Temple's inequality for atoms coupled to cavities on a graph of seven sites and nine bonds

The bonds ⟨ij⟩ are 1–2, 1–3, 2–3, 3–4, 3–5, 3–6, 3–7, 4–6, 5–7. N bosonic excitations hop by −Σ t(bᵢ†bⱼ + bⱼ†bᵢ). On sites 1, 2, 4, 5, 6 and 7 a two-level atom holds at most one, at energy δ, and elsewhere a cavity holds any number, at energy 0. Enclose the lowest eigenvalue E₀ for
  (a) N = 3; t = 2; δ = 1
  (b) N = 3; t = 1; δ = −8
  (c) N = 3; t = 1; δ = −1

Bounds on energies and overlaps are rounded outwards (lower ones down, upper ones up). Percentages come from the rounded numbers as printed.

(a) Use the symmetric wavefunction ψ of the N positions, labelled by the sites' occupations. A hop from a site with n bosons then carries a factor n. No off-diagonal element is positive, so by Perron–Frobenius some ground state is nonnegative and has every symmetry. Up to the site permutations (1 4 5 2 6 7), (1 2) and (1 4 2 6), the amplitudes (with their weights) are ψ₁ on 1110000 (18), ψ₂ on 1101000 (72), ψ₃ on 1020000 (18), ψ₄ on 1011000 (72), ψ₅ on 1001100 (48), ψ₆ on 0030000 (1). The weight w counts the configurations that share an amplitude, times N!/Π nᵢ!. H is symmetric for the squared norm Σ wψ², and ⟨H⟩ = Σ wψ(Hψ)/Σ wψ². On the amplitudes, H acts as
  (Hψ)₁ = 2ψ₁ − 8ψ₂ − 4ψ₃
  (Hψ)₂ = −2ψ₁ + ψ₂ − 4ψ₄
  (Hψ)₃ = −4ψ₁ − ψ₃ − 16ψ₄ − 2ψ₆
  (Hψ)₄ = −4ψ₂ − 4ψ₃ − 2ψ₄ − 4ψ₅
  (Hψ)₅ = −6ψ₄ − 3ψ₅
  (Hψ)₆ = −36ψ₃

Delete row and column 3. What is left maps (1, 1, 2, 2, 1) to (−6, −9, −16, −18, 0), so none of its levels is below the smallest entry-by-entry ratio of the second vector to the first (Barta). By interlacing, the second level of these equations is at least β = −9. Then ⟨(H − E₀)(H − β)⟩ ≥ 0 gives E₀ ≥ ⟨H⟩ − σ²/(β − ⟨H⟩), for a state of variance σ² with ⟨H⟩ < β (Temple), while E₀ ≤ ⟨H⟩.

ψ = (1, 0, 2, 1, 0, 4) has Hψ = (−6, −6, −30, −10, −6, −72), and
  ⟨ψ|ψ⟩ = 18 + 72 + 72 + 16 = 178
  ⟨ψ|Hψ⟩ = −108 − 1080 − 720 − 288 = −2196
  ⟨Hψ|Hψ⟩ = 648 + 2592 + 16200 + 7200 + 1728 + 5184 = 33552
So ⟨H⟩ = −2196/178 = −1098/89 ≤ −12.3370 and σ² = 33552/178 − (2196/178)² ≈ 36.2909. In terms of the three sums, Temple's bound is (β⟨ψ|Hψ⟩ − ⟨Hψ|Hψ⟩)/(β⟨ψ|ψ⟩ − ⟨ψ|Hψ⟩), so E₀ ≥ [−9·(−2196) − 33552]/[−9·178 + 2196] = −766/33 ≥ −23.2122.

ψ = (2, 1, 6, 3, 2, 16) has Hψ = (−28, −15, −94, −42, −24, −216), and
  ⟨ψ|ψ⟩ = 72 + 72 + 648 + 648 + 192 + 256 = 1888
  ⟨ψ|Hψ⟩ = −1008 − 1080 − 10152 − 9072 − 2304 − 3456 = −27072
  ⟨Hψ|Hψ⟩ = 14112 + 16200 + 159048 + 127008 + 27648 + 46656 = 390672
So ⟨H⟩ = −27072/1888 = −846/59 ≤ −14.3389 and σ² = 390672/1888 − (27072/1888)² ≈ 1.3173. Then E₀ ≥ [−9·(−27072) − 390672]/[−9·1888 + 27072] = −1021/70 ≥ −14.5858. This state's squared overlap with the ground state is at least (β − ⟨H⟩)/(β − E₀) (Eckart), and so by the lower bound at least 0.955.

Hence −14.5858 ≤ E₀ ≤ −14.3389, a gap of 1.7% of the trial energy's depth below the best unsymmetrized configuration (at 0). Numerically (uncertified) E₀ ≈ −14.4353, so the lower bound has 61% of the slack.

(b) Now
  (Hψ)₁ = −16ψ₁ − 4ψ₂ − 2ψ₃
  (Hψ)₂ = −ψ₁ − 25ψ₂ − 2ψ₄
  (Hψ)₃ = −2ψ₁ − 9ψ₃ − 8ψ₄ − ψ₆
  (Hψ)₄ = −2ψ₂ − 2ψ₃ − 18ψ₄ − 2ψ₅
  (Hψ)₅ = −3ψ₄ − 27ψ₅
  (Hψ)₆ = −18ψ₃

Delete row and column 5. What is left maps (2, 3, 1, 1, 1) to (−46, −79, −22, −26, −18), so β = −79/3.

ψ = (0, 1, 0, 1, 4, 0) has Hψ = (−4, −27, −8, −28, −111, 0), and
  ⟨ψ|ψ⟩ = 72 + 72 + 768 = 912
  ⟨ψ|Hψ⟩ = −1944 − 2016 − 21312 = −25272
  ⟨Hψ|Hψ⟩ = 288 + 52488 + 1152 + 56448 + 591408 = 701784
So ⟨H⟩ = −25272/912 = −1053/38 ≤ −27.7105 and σ² = 701784/912 − (25272/912)² ≈ 1.6267. Then E₀ ≥ [−(79/3)·(−25272) − 701784]/[−(79/3)·912 + 25272] = −4536/157 ≥ −28.8918.

ψ = (1, 3, 2, 4, 14, 1) has Hψ = (−32, −84, −53, −110, −390, −36), and
  ⟨ψ|ψ⟩ = 18 + 648 + 72 + 1152 + 9408 + 1 = 11299
  ⟨ψ|Hψ⟩ = −576 − 18144 − 1908 − 31680 − 262080 − 36 = −314424
  ⟨Hψ|Hψ⟩ = 18432 + 508032 + 50562 + 871200 + 7300800 + 1296 = 8750322
So ⟨H⟩ = −314424/11299 ≤ −27.8275 and σ² = 8750322/11299 − (314424/11299)² ≈ 0.0582. Then E₀ ≥ [−(79/3)·(−314424) − 8750322]/[−(79/3)·11299 + 314424] ≥ −27.8666. This state's squared overlap with the ground state is at least 0.974.

Hence −27.8666 ≤ E₀ ≤ −27.8275, a gap of 1.0% of the trial energy's depth below the best unsymmetrized configuration (at −24). Numerically E₀ ≈ −27.8328, so the lower bound has 86% of the slack.

(c) Now
  (Hψ)₁ = −2ψ₁ − 4ψ₂ − 2ψ₃
  (Hψ)₂ = −ψ₁ − 4ψ₂ − 2ψ₄
  (Hψ)₃ = −2ψ₁ − 2ψ₃ − 8ψ₄ − ψ₆
  (Hψ)₄ = −2ψ₂ − 2ψ₃ − 4ψ₄ − 2ψ₅
  (Hψ)₅ = −3ψ₄ − 6ψ₅
  (Hψ)₆ = −18ψ₃

Delete row and column 4. What is left maps (2, 1, 2, 1, 5) to (−12, −6, −13, −6, −36), so β = −36/5.

ψ = (1, 1, 2, 1, 1, 4) has Hψ = (−10, −7, −18, −12, −9, −36), and
  ⟨ψ|ψ⟩ = 18 + 72 + 72 + 72 + 48 + 16 = 298
  ⟨ψ|Hψ⟩ = −180 − 504 − 648 − 864 − 432 − 144 = −2772
  ⟨Hψ|Hψ⟩ = 1800 + 3528 + 5832 + 10368 + 3888 + 1296 = 26712
So ⟨H⟩ = −2772/298 = −1386/149 ≤ −9.3020 and σ² = 26712/298 − (2772/298)² ≈ 3.1101. Then E₀ ≥ [−(36/5)·(−2772) − 26712]/[−(36/5)·298 + 2772] = −938/87 ≥ −10.7817.

ψ = (3, 2, 8, 5, 4, 15) has Hψ = (−30, −21, −77, −48, −39, −144), and
  ⟨ψ|ψ⟩ = 162 + 288 + 1152 + 1800 + 768 + 225 = 4395
  ⟨ψ|Hψ⟩ = −1620 − 3024 − 11088 − 17280 − 7488 − 2160 = −42660
  ⟨Hψ|Hψ⟩ = 16200 + 31752 + 106722 + 165888 + 73008 + 20736 = 414306
So ⟨H⟩ = −42660/4395 = −2844/293 ≤ −9.7064 and σ² = 414306/4395 − (42660/4395)² ≈ 0.0517. Then E₀ ≥ [−(36/5)·(−42660) − 414306]/[−(36/5)·4395 + 42660] = −5953/612 ≥ −9.7272. This state's squared overlap with the ground state is at least 0.991.

Hence −9.7272 ≤ E₀ ≤ −9.7064, a gap of 0.31% of the trial energy's depth below the best unsymmetrized configuration (at −3). Numerically E₀ ≈ −9.7160, so the lower bound has 54% of the slack.